Three-photon Rabi model with a Stark term and a Kerr term: fourth level of a sector

A doublet (σz = ±1, σ₊ = σ₋† = |↑⟩⟨↓|) couples to an untruncated oscillator a. In units of a's quantum,
H = a†a + σz + 0.25σz a†a + 0.05a†²a² + 0.02(a³ + a†³)(σ₊ + σ₋).
Enclose the fourth-lowest eigenvalue E among the states that H connects to |0,↓⟩ (no quanta).

Bounds are rounded outwards (lower ones down, upper ones up). Gaps and percentage errors come from the printed numbers.

a³σ₊ annihilates |0,↓⟩, and a†³σ₊ and a†³σ₋ alternately generate |0,↓⟩, |3,↑⟩, |6,↓⟩, |9,↑⟩, |12,↓⟩, …. In this chain d(n) = ⟨n|H|n⟩ and β(n) = ⟨n−1|H|n⟩², counting sites from 0.
|6j,↓⟩: d(2j) = 6j − 1 − 0.25(6j) + 0.05(6j)(6j−1) = 1.8j² + 4.2j − 1, β(2j) = 0.0004(6j)(6j−1)(6j−2).
|6j+3,↑⟩: d(2j+1) = (6j+3) + 1 + 0.25(6j+3) + 0.05(6j+3)(6j+2) = 1.8j² + 9j + 5.05, β(2j+1) = 0.0004(6j+3)(6j+2)(6j+1).
Thus d = −1, 5.05, 5, 15.85, 14.6, 30.25, 27.8, 48.25, … and β = 0, 0.0024, 0.048, 0.2016, 0.528, 1.092, 1.9584, 3.192, ….

For any weight q > 0, a link can lower the energy by at most qψ(n)² + (β/q)ψ(n−1)², by a completed square. So H ≥ diag R, with R(n) = d(n) − q(n) − β(n+1)/q(n+1) and q(0) = 0. For the tail, q(2j) = 0.002(6j)(6j−1) and q(2j+1) = 0.05(6j+3)(6j+2) give
R(2j) = 1.8j² + 4.2j − 1 − 0.002(6j)(6j−1) − 0.008(6j+1) = 1.728j² + 4.164j − 1.008,
R(2j+1) = 1.8j² + 9j + 5.05 − 0.05(6j+3)(6j+2) − 0.2(6j+4) = 6.3j + 3.95.
Beyond site 6, R(n) ≥ R(7) = 22.85 ≥ x = 14.212, so there the pivots of H − x, eliminated inwards by p(n) = d(n) − x − β(n+1)/p(n+1), are at least q(n). From q(7) = 21, rounding down:
p(6): 13.588 − 3.192/21 → 13.436
p(5): 16.038 − 1.9584/13.436 → 15.892
p(4): 0.388 − 1.092/15.892 → 0.319
p(3): 1.638 − 0.528/0.319 → −0.018
p(2): −9.212 + 0.2016/0.018 → 1.988
p(1): −9.162 − 0.048/1.988 → −9.187
p(0): −15.212 + 0.0024/9.187 → −15.212
With three negative pivots, Sylvester's law of inertia allows at most three levels below x, so E ≥ 14.212.

Cutting the chain after site 6 can only raise each level (Ritz). At x = 14.214, rounding up:
p(6): 13.586 → 13.586
p(5): 16.036 − 1.9584/13.586 → 15.892
p(4): 0.386 − 1.092/15.892 → 0.318
p(3): 1.636 − 0.528/0.318 → −0.024
p(2): −9.214 + 0.2016/0.024 → −0.814
p(1): −9.164 + 0.048/0.814 → −9.105
p(0): −15.214 + 0.0024/9.105 → −15.213
Four are negative, so E < 14.214.

Likewise, with more digits and enough sites to converge, for levels 1 to 5:
level | uncoupled | lower | upper
1 | −1 | −1.0004 | −1.0003
2 | 5 | 4.7942 | 4.7943
3 | 5.05 | 5.2374 | 5.2375
4 | 14.6 | 14.2130 | 14.2131
5 | 15.85 | 16.1853 | 16.1854
Levels 2 and 3 stay at least 0.443 apart.

Levels 3 to 5 have the mean spacing D ≈ 5.47. Each row is a separate certificate, whose pivots keep more digits than the worked ones.
last site kept | lower (pivots) | upper (chain cut there) | gap/D | time
3 | 13.87 | 15.87 | 0.37 | 6 ms
4 | 14.183 | 14.271 | 0.016 | 6 ms
5 | 14.199 | 14.214 | 0.0027 | 4 ms
6 | 14.2129988 | 14.2130048 | 1.1e-6 | 4 ms
7 | 14.21300057 | 14.21300112 | 1.0e-7 | 6 ms
8 | 14.2130011001 | 14.2130011003 | 3.7e-11 | 6 ms

The uncertified eigenvector's largest weights are 84% on |12,↓⟩ and 16% on |9,↑⟩, with ⟨a†a⟩ ≈ 11.5 and ⟨σz⟩ ≈ −0.672. Second-order perturbation theory about site 4 gives 14.6 − 0.528/1.25 − 1.092/15.65 ≈ 14.108, which is too low by 1.9% of D.